Bazley's bounds for two particles in a three-dimensional trap, with dipolar repulsion

Two particles in ℝ³ have H = ½(p₁² + p₂² + r₁² + r₂²) + V in oscillator units, with V = 10/r³ at distance r. E is the second level with relative angular momentum 0 (as for bosons) and an unexcited centre of mass.

Bounds are rounded outwards (lower ones down, upper ones up). Gaps come from the printed numbers.

Write the state as f(r) times the free exp(−r²/4). On f, H = 3 + K + V, and means ⟨…⟩ have the weight r² exp(−r²/2). Here Krᵏ = k rᵏ − k(k + 1) rᵏ⁻², so Kr² = −6 + 2r² and Kr⁴ = −20r² + 4r⁴. ⟨Krᵏ⟩ = 0 and ⟨r⟩ = μ = 2√(2/π) ≈ 1.595769 give ⟨r²⟩ = 3, ⟨r³⟩ = 4μ, ⟨r⁴⟩ = 15, ⟨r⁵⟩ = 24μ, ⟨r⁶⟩ = 105, ⟨r⁷⟩ = 192μ, ⟨r⁸⟩ = 945, ⟨r⁹⟩ = 1920μ and ⟨r¹¹⟩ = 23040μ.

K has eigenfunctions f₀ = 1, f₁ = 1 − (1/3)r² and f₂ = 1 − (2/3)r² + (1/15)r⁴, at 0, 2 and 4, and ⟨f₁²⟩ = ⟨1 − (2/3)r² + (1/9)r⁴⟩ = 1 − 2 + 5/3 = 2/3 and ⟨f₂²⟩ = ⟨1 − (4/3)r² + (26/45)r⁴ − (4/45)r⁶ + (1/225)r⁸⟩ = 1 − 4 + 26/3 − 28/3 + 21/5 = 8/15. If P projects on the first n, Schwarz's inequality gives Bazley's V ≥ P(PV⁻¹P)⁻¹P. K plus this smaller operator is an n × n matrix with all other levels untouched, so its levels are lower bounds. V⁻¹ = r³/10 needs
⟨f₀|r³|f₀⟩ = ⟨r³⟩ = 4μ
⟨f₀|r³|f₁⟩ = ⟨r³ − (1/3)r⁵⟩ = 4μ − 8μ = −4μ
⟨f₁|r³|f₁⟩ = ⟨r³ − (2/3)r⁵ + (1/9)r⁷⟩ = 4μ − 16μ + (64/3)μ = (28/3)μ
⟨f₀|r³|f₂⟩ = ⟨r³ − (2/3)r⁵ + (1/15)r⁷⟩ = 4μ − 16μ + (64/5)μ = (4/5)μ
⟨f₁|r³|f₂⟩ = ⟨r³ − r⁵ + (13/45)r⁷ − (1/45)r⁹⟩ = 4μ − 24μ + (832/15)μ − (128/3)μ = −(36/5)μ
⟨f₂|r³|f₂⟩ = ⟨r³ − (4/3)r⁵ + (26/45)r⁷ − (4/45)r⁹ + (1/225)r¹¹⟩ = 4μ − 32μ + (1664/15)μ − (512/3)μ + (512/5)μ = (44/3)μ.
Normalized, V⁻¹ ≈ [[0.6383, −0.7818, 0.1748], [−0.7818, 2.234, −1.927], [0.1748, −1.927, 4.388]], which is inverted before rounding.
For n = 2, inverting and adding K gives [[2.7416, 0.9594], [0.9594, 2.7833]], with second eigenvalue 2.76245 + √(0.02085² + 0.9594²) ≈ 3.722 < 4, so E − 3 ≥ 3.722.
For n = 3, inverting and adding K gives [[3.6596, 1.8588, 0.6704], [1.8588, 3.6646, 0.6568], [0.6704, 0.6568, 4.4896]], with second eigenvalue 3.934 < 6, so E − 3 ≥ 3.934.

Against the weight's r², ⟨r⁻³⟩ diverges, so first-order theory gives no upper bound. Here are the bounds on E − 3, with gaps relative to V's shift of this level, about 1.96.
n | lower | below the final upper bound
2 | 3.722 | 12%
3 | 3.934 | 1.3%
4 | 3.936 | 1.2%
8 | 3.9506 | 0.44%
16 | 3.9580 | 0.067%
32 | 3.959244 | 0.0034%
The last step divides the gap by 0.067/0.0034 ≈ 20. Inner projections and Rayleigh–Ritz on 24 powers of r, odd ones included and the trial ones starting at r (0.22 s), give 3.9593103710 ≤ E − 3 ≤ 3.9593103809. Altogether 6.9593103710 ≤ E ≤ 6.9593103809.